¹⁰B in the p3/2–p1/2 shell model with a contact force

¹⁰B is modelled as three protons and three neutrons outside an inert ⁴He core, in the finite basis of the orbits 0p3/2 and 0p1/2 at ε = 0 and 3 MeV. They interact only through the contact force −C b³ δ(r₁ − r₂), for oscillator orbitals of length b, with C = 60 MeV for pairs of isospin 0 and 80 MeV for isospin 1. Bound the ground-state energy E, the lowest of 84 levels.

Bounds are rounded outwards (lower ones down, upper ones up). Gaps come from the printed numbers, and each set of other percentages is rounded to sum to 100%, counting any unlisted rest.

Diagonal elements of the interaction V, in MeV:
p3/2–p3/2, J = 0…3: −4.23, −1.90, −0.85, −1.90
p3/2–p1/2, J = 1, 2: −3.17, −1.90 (T = 0) and 0, −1.69 (T = 1)
p1/2–p1/2, J = 0, 1: −2.12, −1.59
Between J = 0 pairs in p3/2, p1/2, V ≈ [−4.23, −2.99; −2.99, −2.12].

Average over all determinants of protons (p3/2)³, neutrons (p3/2)³. Pair counts times means of the unrounded V, isospin 0 then 1, are 5.625·(−1.905) + 9.375·(−1.411) for p3/2–p3/2. With Σε = 0, this centroid gives E ≤ −23.94.

H is the sum over 15 pairs of V + (ε₁ + ε₂)/5, whose lowest eigenvalues, with their (J, T), are at least −5.997 (0, 1), −4.385 (1, 0), −2.174 (2, 1) and −1.905 (3, 0). So E ≥ 15·(−5.997) ≥ −89.96. By Yang's bound one pair state holds at most 6·8/(2·12) = 2 pairs, so filling the multiplets gives E ≥ 6·(−5.997) + 6·(−4.385) + 3·(−2.174) ≥ −68.82.

Minimizing ⟨H⟩ over two-body density matrices that obey necessary conditions gives a lower bound. Coupled to good angular momentum, the matrix has 15 entries. D, Q and G require ⟨O†O⟩ ≥ 0 for O = aa, a†a† and a†a, and T1 and T2 require ⟨O†O + OO†⟩ ≥ 0 for a†a†a† and a†a†a, in blocks labelled by the rank and isospin of O. Where a row's optimum clearly violates a block not yet imposed, one is named.
conditions | blocks, largest size | E ≥ | gap | violated eigenvalue | time
D | 6, 3 | −89.95 | 813% | G(1, 0): −2.2 | 10 ms
DQ | 12, 3 | −89.25 | 803% | G(1, 0): −2.0 | 20 ms
DG | 14, 4 | −36.03 | 67% | T1(3/2, 3/2): −0.11 | 30 ms
DQG | 20, 4 | −36.03 | 67% | T1(3/2, 3/2): −0.11 | 30 ms
+T1 | 27, 5 | −32.31 | 16% | T2(1/2, 1/2): −0.016 | 30 ms
+T2 | 36, 17 | −32.12 | 13% | – | 70 ms
From above, Hartree–Fock (70 ms) gives −26.28 and diagonalization (84 states, 20 ms) gives −31.17. So −32.12 ≤ E ≤ −31.17 MeV, with the lower bound from the +T2 row, whose own certificate isn't printed. Gaps to that upper bound are shares of 7.23 MeV, the trial state's gain below the centroid.

In the trial state, the DQG certificate's squares make up its gap of 4.86 MeV (G 100%). Of its 8 G blocks, these matter most. Listed, from unrounded values, are the lowest eigenvalue at the DQ optimum, the MeV lost if the block is dropped, its squares' value in the trial state, and the main transitions in its leading square.
block | eigenvalue | loss | value | transitions
(1, 0) | −2.00 | 12 | 0.15 | 39% p1/2→p3/2, 30% p1/2→p1/2, 16% p3/2→p3/2
(0, 1) | 1.33 | 8.0 | 2.12 | 64% p3/2→p3/2, 36% p1/2→p1/2
(1, 1) | −0.33 | 2.8 | 2.36 | 48% p1/2→p3/2, 34% p3/2→p3/2, 13% p3/2→p1/2
(2, 0) | −2.00 | 0.53 | 0.11 | 68% p1/2→p3/2, 32% p3/2→p1/2
(3, 0) | −2.00 | 0.29 | 0.10 | 100% p3/2→p3/2

The orbits' occupations (uncertified), and the number of pairs in the fullest J = 0 isotriplet, with I the total spin:
optimum | p3/2 | p1/2 | pairs | ⟨I²⟩
DQ | 4.00 | 2.00 | 15.00 | −66.0
DQG | 4.86 | 1.14 | 2.99 | 0.0
+T1 | 5.21 | 0.79 | 2.60 | 0.1
+T2 | 5.29 | 0.71 | 2.52 | 0.2
Hartree–Fock | 5.45 | 0.55 | 1.44 | 5.0
diagonalization | 5.13 | 0.87 | 2.43 | 0

With ⟨H⟩ ≤ −31.17 added, the last rung proves that the lowest state has, on average, 4.60 to 5.71 nucleons in p3/2 and 0.29 to 1.40 in p1/2. So p3/2 holds at least 0.29 fewer than the 6 of simple filling.